The monomer–dimer gas on the stacked checkerboard lattice

The infinite stacked checkerboard lattice has sites A and B in each cell (r₁,r₂,r₃). The bonds are A–A(1,0,0), A–A(0,0,1), A–B, A–B(1,0,0), A–B(0,−1,0), A–B(1,−1,0), B–B(0,1,0), B–B(0,0,1) and their translates, where a bare letter means cell 0. Dimers cover bonds, no two sharing a site, with activity z = 1. Bound the pressure p = lim (ln Z)/N per site.

Bounds are rounded outwards (lower ones down, upper ones up), and the gaps between them come from the printed numbers.

By Heilmann–Lieb the matching polynomial's roots are real, with squares x ≤ 4(8 − 1) = 28. So p is the mean of g(x) = ½ ln(1 + x), whose derivatives alternate in sign. By Godsil, ⟨xᵏ⟩ counts closed walks of length 2k on the tree of self-avoiding paths.

From any site, the paths of 1, 2, … steps number 8, 56, 380, 2548, 16968, and the closed walks of 2, 4, … steps 8, 8² + 8×7 = 120, 8³ + 2×8×56 + 8×7² + 380 = 2180, then 43536 and 920188.
With four rings of 3 bonds per cell, the mean first departs from that on the tree of all non-reversing paths at k = 3: 2192 − 6×4/2 = 2180.

For k = 0, 1, …, the moments mₖ = ⟨xᵏ⟩ begin 1, 8, 120, 2180, 43536, 920188, 20199372, 455560568. The means of (28 − x)xᵏ begin 20, 104, 1180, 17504, 298820, 5565892.

A Gauss, Radau or Lobatto rule replaces the spectrum by a few weighted nodes with the same moments up to order K, fixing none, one or both ends of x's range as nodes. The others are the roots of a polynomial that is orthogonal under the weight which vanishes at those ends. The rule integrates a Hermite interpolant of g, whose remainder has one sign, so rules with a node at 0 give lower bounds and the others upper bounds.
K = 1: Lobatto gives (5/7) g(0) + (2/7) g(28), so p ≥ 0.481.
   Gauss gives g(8), so p ≤ 1.099.
K = 2: Radau gives (7/15) g(0) + (8/15) g(15), so p ≥ 0.739.
   Radau gives (50/57) g(26/5) + (7/57) g(28) ≈ 0.800241 + 0.206764, so p ≤ 1.008.
K = 3: Lobatto gives (799/2065) g(0) + 0.5504 g(295/26) + (190/3031) g(28) ≈ 0 + 0.6917 + 0.1055, so p ≥ 0.797.
   Gauss, from the roots of 14x² − 305x + 760, gives 0.6803 g(2.870) + 0.3197 g(18.92) ≈ 0.4603 + 0.4782, so p ≤ 0.939.
K = 4: Radau, from the roots of 190x² − 5418x + 29495, gives 0.3035 g(0) + 0.4875 g(7.326) + 0.2090 g(21.19) ≈ 0 + 0.5166 + 0.3239, so p ≥ 0.840.
   Radau, from the roots of 799x² − 14210x + 26751, gives 0.59816 g(2.140) + 0.36678 g(15.64) + 0.035062 g(28) ≈ 0.342 + 0.516 + 0.059, so p ≤ 0.917.
K = 5: Lobatto, from the roots of 26751x² − 651410x + 2888599, gives 0.26695 g(0) + 0.45488 g(5.830) + 0.25748 g(18.52) + 0.020689 g(28) ≈ 0 + 0.4370 + 0.3825 + 0.0348, so p ≥ 0.854.
   Gauss, from the roots of 8951x³ − 315238x² + 2696519x − 3256772, gives 0.4969 g(1.440) + 0.35763 g(11.18) + 0.14545 g(22.60) ≈ 0.222 + 0.447 + 0.230, so p ≤ 0.899.
K = 6: Radau, from the roots of 814193x³ − 34099104x² + 399968051x − 1138353231, gives 0.2245 g(0) + 0.3991 g(4.198) + 0.2701 g(14.16) + 0.1063 g(23.53) ≈ 0 + 0.329 + 0.367 + 0.170, so p ≥ 0.866.
   Radau, from the roots of 5397880x³ − 167291253x² + 1220418990x − 1200219397, gives 0.4492 g(1.161) + 0.3501 g(9.346) + 0.18814 g(20.485) + 0.01258 g(28) ≈ 0.173 + 0.409 + 0.289 + 0.021, so p ≤ 0.892.

Gaps are relative to the last row's midpoint, p ≈ 0.878.
K | p ≥ | p ≤ | gap/p
6 | 0.866 | 0.892 | 3.0%
7 | 0.870 | 0.886 | 1.8%
8 | 0.8741 | 0.8835 | 1.1%
9 | 0.8755 | 0.8814 | 0.67%
These rules and 9 exact moments took 2 s. The Mayer series begins 4 − 30 + 1090/3 − 5442 ≈ −5105, with growing terms. Over a range of z, K = 8 gives:
z | p ≥ | p ≤
1/4 | 0.45064 | 0.45094
1/2 | 0.6459 | 0.6482
1 | 0.8741 | 0.8835
2 | 1.125 | 1.153
4 | 1.392 | 1.451
10 | 1.757 | 1.874

The covered share of the sites is ρ = ⟨zx/(1 + zx)⟩. Its derivatives in x alternate too, and the rules without the top node are Padé approximants. These are the first few.
ρ ≤ 8z/(1 + 8z) ≤ 0.8889
ρ ≥ 8z/(1 + 15z) = 0.5000
ρ ≤ (112z + 760z²)/(14 + 305z + 760z²) ≤ 0.8082
ρ ≥ (1520z + 20544z²)/(190 + 5418z + 29495z²) ≥ 0.6285
ρ ≤ (71608z + 1447784z² + 3256772z³)/(8951 + 315238z + 2696519z² + 3256772z³) ≤ 0.7609
K = 9 gives 0.701 ≤ ρ ≤ 0.725. The Bethe approximation, which ignores rings, gives p ≈ 0.8801, and that is not excluded by the bounds. As z → ∞, the upper rule for ½⟨ln x⟩ puts the entropy of close-packed dimers at most 0.6809 per site, where the Brègman–Kahn–Lovász bound ln(8!)/16 is 0.6628.